Anticommuting sets for eight Majorana fermions with eight couplings

The γᵢ are Hermitian, with γᵢγⱼ + γⱼγᵢ = 2δᵢⱼ, and act on 16 states, of both fermion parities. A string is a Hermitian product such as iγ₁γ₂, and squares to 1. Enclose the lowest eigenvalue E₀ of
  (a) H = iγ₁γ₇ − 2iγ₂γ₆ + 2γ₁γ₃γ₇γ₈ − γ₁γ₄γ₇γ₈ − 2γ₂γ₃γ₄γ₅ − 3γ₂γ₃γ₅γ₇ + γ₂γ₄γ₅γ₈ + γ₃γ₅γ₆γ₈
  (b) H = iγ₁γ₇ + 4iγ₂γ₆ − 4γ₁γ₃γ₇γ₈ − 3γ₁γ₄γ₇γ₈ + 2γ₂γ₃γ₄γ₅ − 4γ₂γ₃γ₅γ₇ − 3γ₂γ₄γ₅γ₈ + 3γ₃γ₅γ₆γ₈

Bounds are rounded outwards (lower ones down, upper ones up). Percentages come from the rounded numbers as printed.

(a) Giving each term its own lowest eigenvalue, E₀ ≥ −13. These terms anticommute:
  iγ₁γ₇ with γ₂γ₃γ₅γ₇
  iγ₂γ₆ with γ₂γ₃γ₄γ₅, γ₂γ₃γ₅γ₇, γ₂γ₄γ₅γ₈, γ₃γ₅γ₆γ₈
  γ₁γ₃γ₇γ₈ with γ₁γ₄γ₇γ₈, γ₂γ₃γ₄γ₅, γ₂γ₄γ₅γ₈
  γ₁γ₄γ₇γ₈ with γ₂γ₃γ₄γ₅, γ₂γ₃γ₅γ₇, γ₃γ₅γ₆γ₈
  γ₂γ₃γ₄γ₅ with γ₂γ₃γ₅γ₇, γ₂γ₄γ₅γ₈
A sum Σ aP of mutually anticommuting strings squares to Σ a², so it is at least −√(Σ a²). Splitting the terms into such groups,
  −2γ₂γ₃γ₄γ₅ − 2iγ₂γ₆ − 3γ₂γ₃γ₅γ₇ ≥ −√(4 + 4 + 9) = −√17
  γ₂γ₄γ₅γ₈ + 2γ₁γ₃γ₇γ₈ ≥ −√(1 + 4) = −√5
  γ₃γ₅γ₆γ₈ − γ₁γ₄γ₇γ₈ ≥ −√(1 + 1) = −√2
  iγ₁γ₇ ≥ −1
and E₀ ≥ −1 − √2 − √5 − √17 ≥ −8.7734.

Putting a = ⟨P⟩ gives Σ⟨P⟩² ≤ 1 on any such set. These inequalities can be added with weights, even where the sets overlap. The weighted sets
  8 × {iγ₂γ₆, γ₂γ₃γ₄γ₅, γ₂γ₃γ₅γ₇}
  4 × {iγ₁γ₇, γ₂γ₃γ₅γ₇}
  2 × {iγ₂γ₆, γ₃γ₅γ₆γ₈}
  5 × {γ₁γ₃γ₇γ₈, γ₂γ₃γ₄γ₅, γ₂γ₄γ₅γ₈}
  3 × {γ₁γ₃γ₇γ₈, γ₁γ₄γ₇γ₈, γ₂γ₃γ₄γ₅}
  2 × {γ₁γ₄γ₇γ₈, γ₃γ₅γ₆γ₈}
add up to 4⟨iγ₁γ₇⟩² + 10⟨iγ₂γ₆⟩² + 8⟨γ₁γ₃γ₇γ₈⟩² + 5⟨γ₁γ₄γ₇γ₈⟩² + 16⟨γ₂γ₃γ₄γ₅⟩² + 12⟨γ₂γ₃γ₅γ₇⟩² + 5⟨γ₂γ₄γ₅γ₈⟩² + 4⟨γ₃γ₅γ₆γ₈⟩² ≤ 24. By Cauchy–Schwarz, with each squared coupling divided by its coefficient in that sum,
  ⟨H⟩² ≤ 24·(1/4 + 4/10 + 4/8 + 1/5 + 4/16 + 9/12 + 1/5 + 1/4) = 336/5,
so E₀ ≥ −8.1976.

For an upper bound, start from the uniform mixture with γ₂γ₃γ₅γ₇ = 1, γ₃γ₅γ₆γ₈ = γ₁γ₃γ₇γ₈ = −1. With c = cos θ and s = sin θ, U = exp(iθG/2) has U†PU = cP + i·sPG if P anticommutes with G. Apply U in turn for
  G = γ₃γ₅γ₆γ₇, c₁ = 15/17, s₁ = −8/17
  G = iγ₁γ₂γ₄γ₅γ₇γ₈, c₂ = 12/13, s₂ = 5/13
  G = iγ₁γ₂γ₃γ₄γ₅γ₇, c₃ = 24/25, s₃ = −7/25
Only products of the fixed strings have nonzero means in the starting state, so ⟨iγ₁γ₇⟩ = ⟨γ₁γ₄γ₇γ₈⟩ = 0, ⟨iγ₂γ₆⟩ = −s₁c₂c₃ = 2304/5525, ⟨γ₁γ₃γ₇γ₈⟩ = −c₂c₃ = −288/325, ⟨γ₂γ₃γ₄γ₅⟩ = s₂ = 5/13, ⟨γ₂γ₃γ₅γ₇⟩ = c₁c₂ = 180/221, ⟨γ₂γ₄γ₅γ₈⟩ = c₂s₃ = −84/325, ⟨γ₃γ₅γ₆γ₈⟩ = −c₁ = −15/17. This gives ⟨H⟩ = −2·(2304/5525) + 2·(−288/325) − 2·(5/13) − 3·(180/221) − 84/325 − 15/17 ≤ −6.9598.

Hence −8.1976 ≤ E₀ ≤ −6.9598, a gap of 18% of the trial energy's depth below the spectrum's mean (at 0). Numerically (uncertified) E₀ ≈ −7.4930, so the lower bound has 57% of the slack.

(b) Term by term, E₀ ≥ −24. Grouping the terms,
  2γ₂γ₃γ₄γ₅ + 4iγ₂γ₆ − 4γ₂γ₃γ₅γ₇ ≥ −√(4 + 16 + 16) = −6
  −3γ₂γ₄γ₅γ₈ − 4γ₁γ₃γ₇γ₈ ≥ −√(9 + 16) = −5
  3γ₃γ₅γ₆γ₈ − 3γ₁γ₄γ₇γ₈ ≥ −√(9 + 9) = −3√2
  iγ₁γ₇ ≥ −1
and E₀ ≥ −12 − 3√2 ≥ −16.2427.

The weighted sets
  3 × {iγ₂γ₆, γ₂γ₃γ₄γ₅, γ₂γ₃γ₅γ₇}
  1 × {iγ₁γ₇, γ₂γ₃γ₅γ₇}
  1 × {iγ₂γ₆, γ₃γ₅γ₆γ₈}
  3 × {γ₁γ₃γ₇γ₈, γ₂γ₃γ₄γ₅, γ₂γ₄γ₅γ₈}
  1 × {γ₁γ₃γ₇γ₈, γ₁γ₄γ₇γ₈, γ₂γ₃γ₄γ₅}
  2 × {γ₁γ₄γ₇γ₈, γ₃γ₅γ₆γ₈}
add up to ⟨iγ₁γ₇⟩² + 4⟨iγ₂γ₆⟩² + 4⟨γ₁γ₃γ₇γ₈⟩² + 3⟨γ₁γ₄γ₇γ₈⟩² + 7⟨γ₂γ₃γ₄γ₅⟩² + 4⟨γ₂γ₃γ₅γ₇⟩² + 3⟨γ₂γ₄γ₅γ₈⟩² + 3⟨γ₃γ₅γ₆γ₈⟩² ≤ 11. By Cauchy–Schwarz,
  ⟨H⟩² ≤ 11·(1 + 16/4 + 16/4 + 9/3 + 4/7 + 16/4 + 9/3 + 9/3) = 1738/7,
so E₀ ≥ −15.7571.

For an upper bound, start from the uniform mixture with γ₂γ₃γ₅γ₇ = γ₁γ₃γ₇γ₈ = 1, γ₃γ₅γ₆γ₈ = −1. Apply U in turn for
  G = γ₃γ₅γ₆γ₇, c₁ = 15/17, s₁ = 8/17
  G = iγ₁γ₂γ₃γ₄γ₅γ₇, c₂ = 15/17, s₂ = −8/17
  G = iγ₃γ₄, c₃ = 40/41, s₃ = 9/41
  G = iγ₄γ₇, c₄ = 40/41, s₄ = −9/41
Then ⟨iγ₁γ₇⟩ = s₁s₃s₄ = −648/28577, ⟨iγ₂γ₆⟩ = −s₁c₂ = −120/289, ⟨γ₁γ₃γ₇γ₈⟩ = c₂c₃c₄ = 24000/28577, ⟨γ₁γ₄γ₇γ₈⟩ = c₂s₃ = 135/697, ⟨γ₂γ₃γ₄γ₅⟩ = c₁c₃s₄ = −5400/28577, ⟨γ₂γ₃γ₅γ₇⟩ = c₁c₃c₄ = 24000/28577, ⟨γ₂γ₄γ₅γ₈⟩ = −s₂c₃c₄ = 12800/28577, ⟨γ₃γ₅γ₆γ₈⟩ = −c₁c₃ = −600/697. This gives ⟨H⟩ = −648/28577 + 4·(−120/289) − 4·(24000/28577) − 3·(135/697) + 2·(−5400/28577) − 4·(24000/28577) − 3·(12800/28577) + 3·(−600/697) ≤ −13.2874.

Hence −15.7571 ≤ E₀ ≤ −13.2874, a gap of 19% of the trial energy's depth below the spectrum's mean (at 0). Numerically E₀ ≈ −13.9563, so the lower bound has 73% of the slack.